Counting the levels of SiF²²⁺ under −18 at R = 0.5

An electron in ℝ³ has H = −½Δ − 14/r_A − 9/r_B in atomic units, with A and B fixed 0.5 apart. How many states, not counting spin, lie below E = −18?

Intervals for energies are rounded outwards (lower ends down, upper ends up). The percentage comes from the printed numbers.

The united atom, of charge 23, has n < 23/6 there, or 1 + 4 + 9 = 14 states. The classical phase space holds 16.8. None of this is a proof.

With ξ = (r_A+r_B)/0.5, η = (r_B−r_A)/0.5 and axial angular momentum ±m, 2r_Ar_B(H + 18) splits into
X = −∂(ξ²−1)∂ + m²/(ξ²−1) + 2.25(ξ²−1) − 11.5ξ and Y = −∂(1−η²)∂ + m²/(1−η²) + 2.25(1−η²) − 2.5η.
Its positive prefactor keeps the number of negative directions, so each pair of eigenvalues with αᵢ + βⱼ < 0 is one level under −18, whose united-atom name has l = j+m and n = i+l+1. On Laguerre and Legendre series X and Y are diagonal plus squares. Dropping all squares gives αᵢ ≥ 3(2i+m+1) − m²/4 − 805/36 and βⱼ ≥ l(l+1) − 2.5. Keeping the squares among the first N and L coefficients raises these floors, and setting the other coefficients to zero gives ceilings. That brackets the number of levels at each m:
N | L | m=0 | m=1 | m=2 | m≥3 | states | time
0 | 0 | 0–14 | 0–8 | 0–3 | 0–1 | 0–38 | 1 ms
2 | 3 | 5–11 | 3–6 | 1 | 0 | 13–25 | 4 ms
3 | 5 | 8–9 | 3 | 1 | 0 | 16–17 | 5 ms
4 | 7 | 8 | 3 | 1 | 0 | 16 | 6 ms

Here are the eigenvalues, each certified to a unit in its last place, and the last β with which each α has a negative sum. All of them grow with m, so the first empty m ends the list.
m = 0: α = −13.7, −8.6, −1.4, 8.2, …; β = 0.3, 3.6, 7.2, 13.2, 21.2, …. −13.7 pairs up to 13.2 (1sσ to 4fσ); −8.6 pairs up to 7.2 (2sσ to 4dσ); −1.4 pairs up to 0.3 (3sσ).
m = 1: α = −13.0, −6.0, 2.7, …; β = 3.4, 7.4, 13.3, …. −13.0 pairs up to 7.4 (2pπ, 3dπ); −6.0 pairs up to 3.4 (3pπ).
m = 2: α = −12.0, −3.5, …; β = 7.7, 13.5, …. −12.0 pairs up to 7.7 (3dδ).
m = 3: α = −10.6, …; β = 13.9, …. No sum is negative.
That makes exactly 8 + 2×(3 + 1) = 16 states.

Compared with the united atom, 4dσ and 4fσ have sunk below −18. As 16 > 14, merging the nuclei, which does bound the ground state from below, fails for excited ones. The last level in is 4fσ, in [−18.89, −18.88], and the first out is 4fπ, in [−17.69, −17.68]. Phase space was 5.0% too high.

At R = 1, X's last terms become 9(ξ²−1) − 23ξ, and Y's 9(1−η²) − 5η.
m = 0: α = −20.8, −11.6, 1.5, …; β = 0.8, 8.4, 10.8, 16.9, 24.7, …. −20.8 pairs up to 16.9 (1sσ to 4fσ); −11.6 pairs up to 10.8 (2sσ to 4dσ).
m = 1: α = −17.6, −6.0, …; β = 6.6, 12.1, 17.1, 24.9, …. −17.6 pairs up to 17.1 (2pπ to 4fπ).
m = 2: α = −14.0, −0.5, …; β = 12.6, 18.1, …. −14.0 pairs up to 12.6 (3dδ).
m = 3: α = −10.2, …; β = 19.4, …. No sum is negative.
That makes exactly 7 + 2×(3 + 1) = 15 states. From R = 0.5, the list gains 4fπ but loses 3pπ and 3sσ.

At R = 2, X's last terms become 36(ξ²−1) − 46ξ, and Y's 36(1−η²) − 10η.
m = 0: α = −37.2, −16.7, 8.2, …; β = 1.8, 20.0, 23.2, 35.4, 39.9, …. −37.2 pairs up to 35.4 (1sσ to 4fσ); −16.7 pairs up to 1.8 (2sσ).
m = 1: α = −28.1, −5.2, …; β = 13.6, 29.6, …. −28.1 pairs up to 13.6 (2pπ).
m = 2: α = −18.8, …; β = 25.4, …. No sum is negative.
That makes exactly 5 + 2×(1) = 7 states. From R = 0.5, the list loses 3dδ, 3dπ, 3pπ, 3pσ, 3sσ and 4dσ.